Charge transfer with four strictly correlated electrons on 9 sites of a simple cubic lattice

A finite lattice model has four electrons, at most one per site. The sites are A (0,0,0), B (0,1,0), C (0,2,0), D (3,0,0), E (3,1,0), F (3,2,0), G (3,1,1), H (3,2,1), J (3,1,2). The Coulomb pair energy 36/r is rounded to w = 36, 25, 18, 16, 12, 11, 11, 10, 10 at squared distances r² = 1, 2, 4, 5, 9, 10, 11, 13, 14. For 0 ≤ x ≤ 0.8 the mean occupations are ρ = A 1 − x, B 0.6, C x, D 0.8 − x, E 0.3, F x, G 0.2, H 0.5, J 0.6. A plan is a mixture of configurations (lists of occupied sites) with these means, and V(x) is the least mean repulsion of any plan.

The pair energies are
   B  C  D  E  F  G  H  J
A 36 18 12 11 10 11 10 10
B    36 11 12 11 11 11 10
C       10 11 12 11 11 10
D          36 18 25 16 16
E             36 36 25 18
F                25 36 16
G                   36 36
H                      25

Lower bounds. For a potential u on the sites, let c be the least of repulsion minus summed u over the 126 configurations. Averaging over a plan gives V(x) ≥ c + Σ u_i ρ_i(x), a line of slope u_C + u_F − u_A − u_D. Each u below is optimal at the stated x, and a configuration that attains c is in brackets.
1. At x = 0, u = (19, 19, 0, 25, 33, 12, 29, 19, 12) has c = 106 − 92 = 14 (ABDG) and Σuρ = 82.8 − 32x, so V ≥ 96.8 − 32x.
2. At x = 0.8, u = (0, 19, 20, 6, 27, 37, 25, 34, 14) has c = 86 − 81 = 5 (ACEH) and Σuρ = 54.7 + 51x, so V ≥ 59.7 + 51x.
3. Lines 1 and 2 cross at x ≈ 0.45, where u = (11, 30, 13, 0, 12, 10, 20, 17, 9) has c = 104 − 71 = 33 (ABFG) and Σuρ = 50.5 + 12x, so V ≥ 83.5 + 12x.
4. Lines 1 and 3 cross at x ≈ 0.30, where u = (19, 19, 0, 8, 17, 13, 23, 20, 12) has c = 96 − 66 = 30 (ABDH) and Σuρ = 63.7 − 14x, so V ≥ 93.7 − 14x.
5. Lines 2 and 3 cross at x ≈ 0.61, where u = (0, 19, 18, 5, 17, 25, 25, 32, 14) has c = 86 − 67 = 19 (ACEH) and Σuρ = 49.9 + 38x, so V ≥ 68.9 + 38x.
6. Lines 1 and 4 cross at x ≈ 0.17, where u = (19, 19, 0, 15, 24, 13, 30, 20, 12) has c = 106 − 83 = 23 (ABDG) and Σuρ = 72.8 − 21x, so V ≥ 95.8 − 21x.
7. Lines 3 and 4 cross at x ≈ 0.39, where u = (17, 17, 0, 6, 15, 13, 23, 20, 12) has c = 104 − 70 = 34 (ABFG) and Σuρ = 58.3 − 10x, so V ≥ 92.3 − 10x.
8. Lines 3 and 5 cross at x ≈ 0.56, where u = (11, 30, 13, 0, 12, 20, 20, 27, 9) has c = 104 − 81 = 23 (ABFG) and Σuρ = 55.5 + 22x, so V ≥ 78.5 + 22x.
9. Lines 2 and 5 cross at x ≈ 0.71, where u = (0, 19, 19, 6, 27, 36, 25, 33, 14) has c = 86 − 79 = 7 (ACEH) and Σuρ = 54.2 + 49x, so V ≥ 61.2 + 49x.
10. Lines 1 and 6 cross at x ≈ 0.09, where u = (19, 19, 0, 24, 33, 13, 30, 20, 12) has c = 106 − 92 = 14 (ABDG) and Σuρ = 82.7 − 30x, so V ≥ 96.7 − 30x.

Upper bounds. At both ends, and wherever the highest line changes, a plan attains it:
x = 0: 0.3 ADHJ + 0.2 ABDG + 0.2 ABDH + 0.2 ABEJ + 0.1 ADEJ costs 0.3·89 + 0.2·106 + 0.2·96 + 0.2·97 + 0.1·103 = 96.8.
Lines 1 and 10, x = 0.1/2 = 0.05: 0.3 ADHJ + 0.25 ABEJ + 0.2 ABDG + 0.1 ABDH + 0.05 ACDH + 0.05 ADEH + 0.05 BDFJ costs 0.3·89 + 0.25·97 + 0.2·106 + 0.1·96 + 0.05·77 + 0.05·110 + 0.05·82 = 95.2.
Lines 10 and 6, x = 0.9/9 = 0.1: 0.3 ADHJ + 0.2 ABDG + 0.2 ABEJ + 0.1 ABDH + 0.1 ACEH + 0.1 BDFJ costs 0.3·89 + 0.2·106 + 0.2·97 + 0.1·96 + 0.1·86 + 0.1·82 = 93.7.
Lines 6 and 4, x = 2.1/7 = 0.3: 0.2 ABFG + 0.2 BDHJ + 0.1 ABEJ + 0.1 ACDH + 0.1 ACEH + 0.1 ACEJ + 0.1 ADHJ + 0.1 BDFJ costs 0.2·104 + 0.2·89 + 0.1·97 + 0.1·77 + 0.1·86 + 0.1·78 + 0.1·89 + 0.1·82 = 89.5.
Lines 4 and 7, x = 1.4/4 = 0.35: 0.25 BDHJ + 0.2 ABFG + 0.15 ACEH + 0.15 ACEJ + 0.1 BDFJ + 0.05 ABFJ + 0.05 ACDH + 0.05 ADHJ costs 0.25·89 + 0.2·104 + 0.15·86 + 0.15·78 + 0.1·82 + 0.05·93 + 0.05·77 + 0.05·89 = 88.8.
Lines 7 and 3, x = 8.8/22 = 0.4: 0.3 BDHJ + 0.2 ABFG + 0.2 ACEH + 0.1 ACEJ + 0.1 ACFJ + 0.1 BDFJ costs 0.3·89 + 0.2·104 + 0.2·86 + 0.1·78 + 0.1·76 + 0.1·82 = 88.3.
Lines 3 and 8, x = 5/10 = 0.5: 0.2 ACEH + 0.2 ACFJ + 0.2 BDHJ + 0.1 ABFG + 0.1 BCFG + 0.1 BDFJ + 0.1 BEHJ costs 0.2·86 + 0.2·76 + 0.2·89 + 0.1·104 + 0.1·106 + 0.1·82 + 0.1·101 = 89.5.
Lines 8 and 5, x = 9.6/16 = 0.6: 0.2 ACEH + 0.2 ACFJ + 0.2 BCFG + 0.1 BDFJ + 0.1 BDHJ + 0.1 BEHJ + 0.1 BFHJ costs 0.2·86 + 0.2·76 + 0.2·106 + 0.1·82 + 0.1·89 + 0.1·101 + 0.1·109 = 91.7.
Lines 5 and 9, x = 7.7/11 = 0.7: 0.2 ACEH + 0.2 BCFG + 0.2 BFHJ + 0.1 ACFJ + 0.1 BCFJ + 0.1 BDFJ + 0.1 CEHJ costs 0.2·86 + 0.2·106 + 0.2·109 + 0.1·76 + 0.1·95 + 0.1·82 + 0.1·100 = 95.5.
Lines 9 and 2, x = 1.5/2 = 0.75: 0.25 BFHJ + 0.2 ACEH + 0.2 BCFG + 0.15 BCFJ + 0.05 ACFJ + 0.05 CDFJ + 0.05 CEFJ + 0.05 CEHJ costs 0.25·109 + 0.2·86 + 0.2·106 + 0.15·95 + 0.05·76 + 0.05·82 + 0.05·103 + 0.05·100 = 97.95.
x = 0.8: 0.2 ACEH + 0.2 BCFG + 0.2 BCFJ + 0.2 BFHJ + 0.1 CEFJ + 0.1 CFHJ costs 0.2·86 + 0.2·106 + 0.2·95 + 0.2·109 + 0.1·103 + 0.1·110 = 100.5.
Mixing neighbouring plans attains it in between, so V is exact throughout. Its greatest sag below its end-to-end chord is 10.35, and relative to that the largest gap was 62% with 2 lines, 23% with 3, 12% with 4, 8.6% with 5, 5.9% with 6 or 7, 0.82% with 8 and 0.79% with 9.

At a kink two potentials are optimal, so their difference stops a combination of counts n from fluctuating:
x | slope | in every optimal plan
0.05 | −32 → −30 | n(FGH) − n(D) = 0
0.1 | −30 → −21 | n(DE) = 1
0.3 | −21 → −14 | n(DEG) = 1
0.35 | −14 → −10 | n(ABDE) = 2
0.4 | −10 → 12 | 16n(BC) − 3n(AD) = 13
0.5 | 12 → 22 | n(FH) = 1
0.6 | 22 → 38 | n(AB) = 1
0.7 | 38 → 49 | 11n(F) + 10n(E) + n(CDH) = 12, and also n(EF) = 1
0.75 | 49 → 51 | n(CFH) = 2
For any bias b between −10 and 12, V(x) − bx is least at x = 0.4.